The Hartree–Fock weight in CH₂CHCHCHCHCHS, from energy moments

C₆H₇S is the planar all-trans zigzag CH₂–CH–CH–CH–CH–CH–S, numbered 1 to 7 in that order. Its chain bonds lie in the yz plane at ±30° to +y, with the even atoms towards +z, and all its angles are 120°. It has C1–C2 = 1.36, C2–C3 = 1.44, C3–C4 = 1.39, C4–C5 = 1.42, C5–C6 = 1.41, C6–S7 = 1.68 and C–H = 1.09 Å. Ĥ is the Coulomb Hamiltonian of 7 π electrons (52 more are frozen) in 7 orbitals: π₁² π₂² π₃² π₄¹ of Hartree–Fock (ROHF) in cc-pVDZ, and the 3 virtual π combinations closest to the STO-3G space. Its rounded integrals define a finite-basis problem, not the continuum one. Energies are in mEh, with totals counted from E(ROHF) = −628.751 Eh. The spin-averaged Fock levels are π₁ −486 (26% on C4), π₂ −425 (26% on C6), π₃ −330, π₄ −149 (68% on S7), π₅ 155 (22% each on C1 and C3), π₆ 292 and π₇ 385 (26% each on C3 and C4). Percentages are uncertified weights of orbitals on atoms and, below, of vectors in excitations i → a of the ROHF determinant (only the largest are listed).

ψ is the lowest of 784 ²A″ states (in Cs), with energy E₀. Bound w = |⟨Φ|ψ⟩|², for the ROHF determinant Φ, from its Lanczos coefficients a_k (diagonal) and b_k, which encode its energy moments, and a sharp floor under the second level. Bounds are rounded outwards. Widths are taken from the printed bounds; other table entries, intermediate steps and diagnostics use unrounded values.

As exceptions, (V/D)², the share of the variance and the share of the slack come from the printed numbers.

The second ²A″ level (37% π₃ → π₄), rounded down, is β = 14. A verified Cholesky factorization of Ĥ − β plus a rank-one term proves that only ψ lies below it (this step needs the whole matrix, and is not timed below). So w is Φ's whole weight below 14. These are the heaviest excitations in ψ, each with the norm V and mean energy D of its part of ĤΦ, and the first-order weight (V/D)² (all uncertified):
excitation | coupling V | energy D | (V/D)² | weight in ψ
π₃ → π₅ | 33 | 293 | 0.013 | 0.026
π₃² → π₅² | 62 | 595 | 0.011 | 0.016
π₂ π₃ → π₅ π₆ | 69 | 921 | 0.0056 | 0.013
π₁ π₃ → π₅ π₇ | 76 | 1041 | 0.0053 | 0.012
π₂ → π₆ | 34 | 525 | 0.0042 | 0.0090

Their V² make up 32% of the variance, b₁² = 227.54². With a₁ = 0, Cantelli's inequality gives w ≥ 14²/(14² + 227.54²) ≈ 0.0037. Next, a₂ = 707.94, so the Ritz values are 353.97 ∓ √(353.97² + 227.54²) = −66.83 and 774.77. As E₀ is below the first, averaging (Ĥ − 774.77)² in Φ gives w ≤ (227.54² + 774.77²)/841.60² ≈ 0.921 (Gauss). For the other side, the pivots of the Lanczos matrix minus β start from d₁ = −14, with d₂ = 707.94 − 14 + 227.54²/14 = 4392.1. Closing the chain with a* = β + b₂²/d₂ = 14 + 357.55²/4392.1 = 43.1 makes β an eigenvalue, with the levels −174.8, 14 and 911.9 (Gauss–Radau) and the lowest eigenvector (1, −0.7683, 1.2606). No spectrum with these moments has less weight below β (Chebyshev–Markov–Stieltjes), so w ≥ 1/(1 + 0.7683² + 1.2606²) ≈ 0.314.

Repeating this for 10 steps (7 ms to find a_k and b_k), the lowest levels also enclose E₀ (Lehmann, Ritz). The last column uses the uncertified w = 0.8460:
k | a_k | b_k | d_k | a* | E₀ ≥ | E₀ ≤ | w ≥ | w ≤ | width/(1 − w)
1 | 0 | 228 | −14 | −3684 | −3698.3 | 0 | 0.003 | 1 | 6.5
2 | 708 | 358 | 4392 | 43 | −174.9 | −66.8 | 0.314 | 0.921 | 3.9
3 | 1112 | 551 | 1069 | 298 | −99.4 | −76.4 | 0.646 | 0.891 | 1.6
4 | 1215 | 692 | 916 | 536 | −87.4 | −79.2 | 0.765 | 0.877 | 0.73
5 | 1379 | 665 | 842 | 540 | −83.8 | −80.5 | 0.813 | 0.867 | 0.35
6 | 1256 | 654 | 716 | 611 | −82.7 | −81.1 | 0.831 | 0.860 | 0.19
7 | 1361 | 716 | 750 | 697 | −82.19 | −81.49 | 0.839 | 0.856 | 0.11
8 | 1494 | 800 | 797 | 817 | −82.02 | −81.66 | 0.8434 | 0.8523 | 0.058
9 | 1548 | 807 | 732 | 905 | −81.95 | −81.76 | 0.8451 | 0.8503 | 0.034
10 | 1488 | 788 | 583 | 1078 | −81.922 | −81.829 | 0.8457 | 0.8486 | 0.019

At k = 3, 82% of the slack is in the lower bound, whose spectrum puts 0.27 at 14. The true second level has 0.020, and the heaviest excited levels have 0.020 at 14 (37% π₃ → π₄), 0.020 at 146 (42% π₃ → π₄) and 0.012 at 315 (24% π₃ → π₅), uncertified. Lowering β to −34 or −63 would leave w ≥ 0.333 or 0.036. Knowing E₀ = −81.91 would give Eckart's w ≥ 14/95.91 ≈ 0.145, and Gordon's w ≤ 1/(1 + (81.91/227.54)²) ≈ 0.886, and then [0.749, 0.866] at k = 2, [0.819, 0.857] at k = 3 and [0.836, 0.853] at k = 4.

Varying C5–C6, with new orbitals each time:
C5–C6 | b₁ | a₂ | b₂ | β | w ≥ (Cantelli) | w at k = 2 | w later | heaviest excitation
1.20 Å | 229 | 777 | 358 | 43 | 0.034 | [0.475, 0.931] | [0.8888, 0.8918] at k = 8 | 2.1% π₃² → π₅²
1.41 Å | 228 | 708 | 358 | 14 | 0.003 | [0.314, 0.921] | [0.8457, 0.8486] at k = 10 | 2.6% π₃ → π₅
1.60 Å | 227 | 666 | 347 | 14 | 0.003 | [0.318, 0.914] | [0.8403, 0.8432] at k = 9 | 2.1% π₃ → π₅
1.70 Å | 228 | 657 | 344 | 20 | 0.007 | [0.351, 0.911] | [0.8418, 0.8462] at k = 8 | 1.4% π₁ → π₇

So w falls at each step up to 1.60 Å.